Free energy of the spin-½ XY antiferromagnet on the deltoidal trihexagonal lattice at T = 5

The infinite deltoidal trihexagonal lattice has sites A to F in each cell (x,y). The bonds are A–B, A–C, A–F(0,−1), B–D(−1,0), B–E, B–E(0,−1), C–D, C–E, C–E(1,−1), D–F, E–F, E–F(−1,0) and their translates, where a bare letter means cell 0. Each site has Pauli matrices X, Y, Z, and H is the sum of XᵢXⱼ + YᵢYⱼ over bonds. Bound f = −T ln tr e^(−H/T) per site.

Bounds are rounded outwards (lower ones down, upper ones up). Gaps and their scale Δ come from the printed numbers, and Δ is rounded up.

Cover the lattice with copies of a tile of N sites. The product of their Gibbs states gives Nf ≤ −T ln tr e^(−H_tile/T) + ⟨cut bonds⟩ (Gibbs–Bogoliubov). For a lower bound, put bonds related by H's symmetries in one class, and divide each coupling in the tile by the share of its class that the tiles keep. H is then the mean of that tiling's symmetric images, and as f is concave in H, Nf is at least the scaled tile's free energy.

The tile 1 = A, 2 = B, 3 = C, 4 = D, 5 = E, 6 = F has these levels, with Sᶻ = ΣZᵢ/2.
Sᶻ = 0: −9.069, −2 − 2√2, −4.301, −2√3 (×2), −3.354, −2 (×2), 2 − 2√2, −0.122, 0.122, −2 + 2√2, 2 (×2), 3.354, 2√3 (×2), 4.301, 2 + 2√2, 9.069
Sᶻ = ±1: the characteristic polynomial has the factor E⁴ − 72E² + 640, and the levels are −7.849, −2√6, −3.223, −2√2 (×2), 0 (×5), 2√2 (×2), 3.223, 2√6, 7.849
Sᶻ = ±2: on ↑↑↑↑↑↓, ↑↑↑↑↓↑, ↑↑↑↓↑↑, ↑↑↓↑↑↑, ↑↓↑↑↑↑, ↓↑↑↑↑↑, [0, 2, 2, 0, 0, 0; 2, 0, 0, 2, 2, 0; 2, 0, 0, 2, 0, 0; 0, 2, 2, 0, 0, 2; 0, 2, 0, 0, 0, 2; 0, 0, 0, 2, 2, 0] gives −2 − 2√2, −2, 2 − 2√2, −2 + 2√2, 2, 2 + 2√2
Sᶻ = ±3: 0
With them unrounded, the trace is e^(1.81) + 2e^(1.57) + 2e^(0.98) + 3e^(0.97) + e^(0.86) + … ≈ 84.584, and the cut bonds average zero, so f ≤ −3.6981. Scaling 1–2, 1–3, 3–4, 4–6 by 3/2 and 2–5, 3–5, 5–6 by 2 makes the trace e^(3.09) + 2e^(2.70) + e^(1.74) + 2e^(1.73) + 2e^(1.71) + … ≈ 145.245, so f ≥ −4.1487.

These are the bounds from the most compact tiles found, with times that leave out that search.
N | bonds kept | f ≥ | f ≤ | time
6 | 7 of 12 | −4.1487 | −3.6981 | 0.04 s
12 | 16 of 24 | −4.0609 | −3.7305 | 2 s

Now order the sites by y, then x, then letter. Give each a shield, a few earlier sites, and let h be its bonds to earlier sites. By strong subadditivity, f is at least the mean over sites of ⟨h⟩ − T[S(site and shield) − S(shield)]. Each term alone is at least −T ln λmax(R), where R is e^(−h/T) traced over the site.
A has the earlier neighbour F(0,−1), and R = 2.081. Its shield then grows by E(1,−1), D(−1,0), E(0,−1), F(−1,0).
B has the earlier neighbours A, D(−1,0), E(0,−1), and R has eigenvalues 2.081 (×4), 2.250 (×2), 2.587 (×2). Its shield then grows by F(−1,0), E(1,−1).
C has the earlier neighbours A, E(1,−1), and R has eigenvalues 2.000, 2.164 (×2), 2.329. Its shield then grows by F(−1,0), B, F(1,−1).
D has the earlier neighbour C, and R = 2.081. Its shield then grows by E(1,−1), F(−1,0), B, F(1,−1).
E has the earlier neighbours C, B, F(−1,0), and R has eigenvalues 2.081 (×4), 2.250 (×2), 2.587 (×2). Its shield then grows by D, E(−1,0).
F has the earlier neighbours E, D, and R has eigenvalues 2.000, 2.164 (×2), 2.329. Its shield then grows by E(2,−1), E(1,−1), F(1,−1).
So −(5/6) ln(2.081 × 2.587 × 2.329 × 2.081 × 2.587 × 2.329) gives f ≥ −4.22. The Markov entropy decomposition instead minimizes that mean over density matrices that agree wherever their images under H's symmetries overlap, with shields grown to k sites. Its gap to the best tiling's f ≤ −3.7305 is given relative to Δ = 0.406, the most that the best lower bound lets f lie below −T ln 2.
k | unknown averages | f ≥ | gap/Δ | time
1 | 28 | −4.0578 | 81% | 0.5 s
2 | 28 | −3.9607 | 57% | 0.5 s
3 | 82 | −3.9135 | 45% | 0.6 s
4 | 303 | −3.8741 | 35% | 1 s
5 | 1299 | −3.8715 | 35% | 8 s

These are some uncertified averages in the density matrices that attain those bounds.
average | k = 1 | k = 2 | k = 5
⟨XX⟩ on A, B | −0.281 | −0.232 | −0.205
⟨XX⟩ on B, E | −0.291 | −0.266 | −0.205
⟨XX⟩ on A, E(1,−1) | 0.568 | 0.136 | 0.078
⟨XX⟩ on A, D(−1,0) | 0.571 | 0.578 | 0.049
⟨XX⟩ on C, B | 0.564 | 0.562 | 0.080
⟨XX⟩ on C, F(−1,0) | 0.564 | 0.562 | 0.053

With translations as the only lattice symmetry, k = 3 gives −3.9679. For comparison, the high-temperature series −T ln 2 − 2T⁻¹ + (1/2)T⁻³ is no bound. It is set beside the bounds on f here.
T | k = 3 ≥ | tiles ≤ | series
20 | −13.971 | −13.929 | −13.963
10 | −7.150 | −7.064 | −7.131
5 | −3.914 | −3.730 | −3.862
5/2 | −2.647 | −2.247 | −2.501
5/4 | −2.414 | −1.753 | −2.210